A moment bootstrap for the spinless t–V model on a chain with four-rings and four sites per cell at n = 1/4

Spinless fermions move on an infinite one-dimensional lattice with sites A, B, C and D in each cell. Each cell's bonds, with the far end's cell offset in brackets, are of four types:
  α: A–C
  β: B–C, A–B(1)
  γ: B–D
  δ: A–A(1), C–C(1)
Coordination numbers are 4 for A and C, 3 for B, and 1 for D.

  H = Σ_bonds [−t T_ij + V n_i n_j],

with T_ij = c†_i c_j + h.c. and n_i = c†_i c_i. Here t = 1 and V = 0.5. There are n = 1/4 fermions per site, or 1 per cell, and e is the ground-state energy per site. Which families of operators raise the lower bound on e most?

Bounds on e are rounded outwards (lower ones down, upper ones up). Gaps and percentages come from the rounded bounds.

For any operators O_a, the matrix ⟨O_a† O_b⟩ is positive semidefinite. The expectation values (moments) of a ground state averaged over the symmetries of H obey this. So the least energy of all symmetric moments that do, and that have the given density, is a lower bound, which a sum of squares certifies. Sites are named by position, so B1 is site B of cell 1. The equations of motion
  [c(A1), H] = −[c(A0) + c(C1) + c(A2) + c(B2)] + 0.5 [n(A0) + n(C1) + n(A2) + n(B2)] c(A1),
  [c(B1), H] = −[c(A0) + c(C1) + c(D1)] + 0.5 [n(A0) + n(C1) + n(D1)] c(B1),
  [c(D0), H] = −c(B0) + 0.5 n(B0) c(D0)
suggest which O to try.

Positive density matrices on single bonds, kept throughout, give e ≥ −0.900420. At that optimum the amplitudes g = ⟨c†_i c_j⟩ around site A have Σg² = 3 × 0.4184² + 0.2517² ≈ 0.589, above Pauli's limit ⟨n⟩(1 − ⟨n⟩) = 0.418 × 0.582 ≈ 0.243. Operators are taken from windows: those of radius 0 to 5, counted in bonds, around the site D0 hold 1, 2, 4, 8, 14 and 22 sites. Taking as O every c_i and c†_i in the largest window gives −0.549388. With windows of radius 0, 1, 2, 3 and 5 this bound is −0.900420, −0.900420, −0.900420, −0.569867 and −0.549388.

Upper bounds come from trial states. Uncorrelated sites, filled at random, have energy 3/64. A Hartree–Fock state with about equal densities on equivalent sites gives e ≤ −0.528356. Matrix-product states of bond dimension 16 and 40 give e ≤ −0.529235 and −0.529250. A gap is the distance from a lower bound to −0.529250, relative to the energy 3/64 + 0.529250 = 0.576125 gained over the uncorrelated sites.

Each round now tries every remaining family and keeps the best. One-site operators fill the window of radius 5, and the others that of radius 4, which has 19 bonds. Here a pair i, j is a bond; a triple i, j, k is any three connected sites; l is two bonds from i; ñ_i = n_i − ½. Adjoints are included. The 6-site ρ is the density matrix of the sites A0 C0 A1 B1 C1 D1. A ground state also has ⟨[H, O]⟩ = 0, which is tried for number-conserving O of low degree whose equation needs no new moments. Trials above a size limit were skipped. Each entry is the rise of the rounded lower bound, in percent of the distance 0.020138 from −0.549388 to the upper bound, and 0 stands for anything under 0.05.
family | new moments at first | round 1 | round 2 | round 3 | round 4
{n_i, c†_i c_j} | 229 | 0 | 2.2 | 0 | 0
c_i c_j | 54 | 0 | 0 | 0 | 0
ñ_i c_j | 345 | 88.6 | kept | kept | kept
c_i c_j c_k | 416 | 0 | 0 | not tried | not tried
c†_i c_l | 218 | 0 | 0 | 0 | 0
ñ_i c_l | 633 | 0 | 7.5 | kept | kept
6-site ρ | 252 | 68.6 | 4.1 | 0.2 | 0.2
⟨[H, O]⟩ = 0 | 0 | no equations | 1.0 | 0.5 | kept
Once ñ_i c_j is in, the gain from ñ_i c_l grows from 0% to 7.5%. Once ñ_i c_j is in, the gain from {n_i, c†_i c_j} grows from 0% to 2.2%. Most of what 6-site ρ offered in round 1 is also supplied by ñ_i c_j. Most of what 6-site ρ offered in round 2 is also supplied by ñ_i c_l.

In the ladder each row adds to those above it. The last columns are some uncertified means at one optimum. Sums and limits use their unrounded values.
added | moments | largest matrix | seconds for this solve alone | lower bound | gap | T_ij on α | T_ij on β | T_ij on γ | T_ij on δ | n_i n_j on δ | Σg² | Pauli's limit
bonds only | 11 | 2 | <0.1 | −0.900420 | 64% | 0.837 | 0.503 | 0.084 | 0.837 | 0.000 | 0.589 | 0.243
c_i | 56 | 22 | <0.1 | −0.549388 | 3.5% | 0.387 | 0.453 | 0.469 | 0.218 | 0.000 | 0.113 | 0.178
ñ_i c_j | 401 | 60 | 0.3 | −0.531541 | 0.40% | 0.352 | 0.447 | 0.503 | 0.217 | 0.027 | 0.105 | 0.171
ñ_i c_l | 1393 | 116 | 2 | −0.530022 | 0.13% | 0.355 | 0.451 | 0.509 | 0.210 | 0.031 | 0.105 | 0.169
⟨[H, O]⟩ = 0 | 1393 | 116 | 3 | −0.529930 | 0.12% | 0.354 | 0.453 | 0.509 | 0.209 | 0.031 | 0.105 | 0.169
6-site ρ | 1554 | 116 | 4 | −0.529891 | 0.11% | 0.354 | 0.454 | 0.509 | 0.208 | 0.031 | 0.105 | 0.169

From the bound −0.529891 after round 4, leaving out c_i costs 0.011056; ñ_i c_j costs 0.002283; ñ_i c_l costs 0.000685; ⟨[H, O]⟩ = 0 costs 0.000093; 6-site ρ costs 0.000039.

Result: −0.529891 ≤ e ≤ −0.529250, a gap of 0.11%.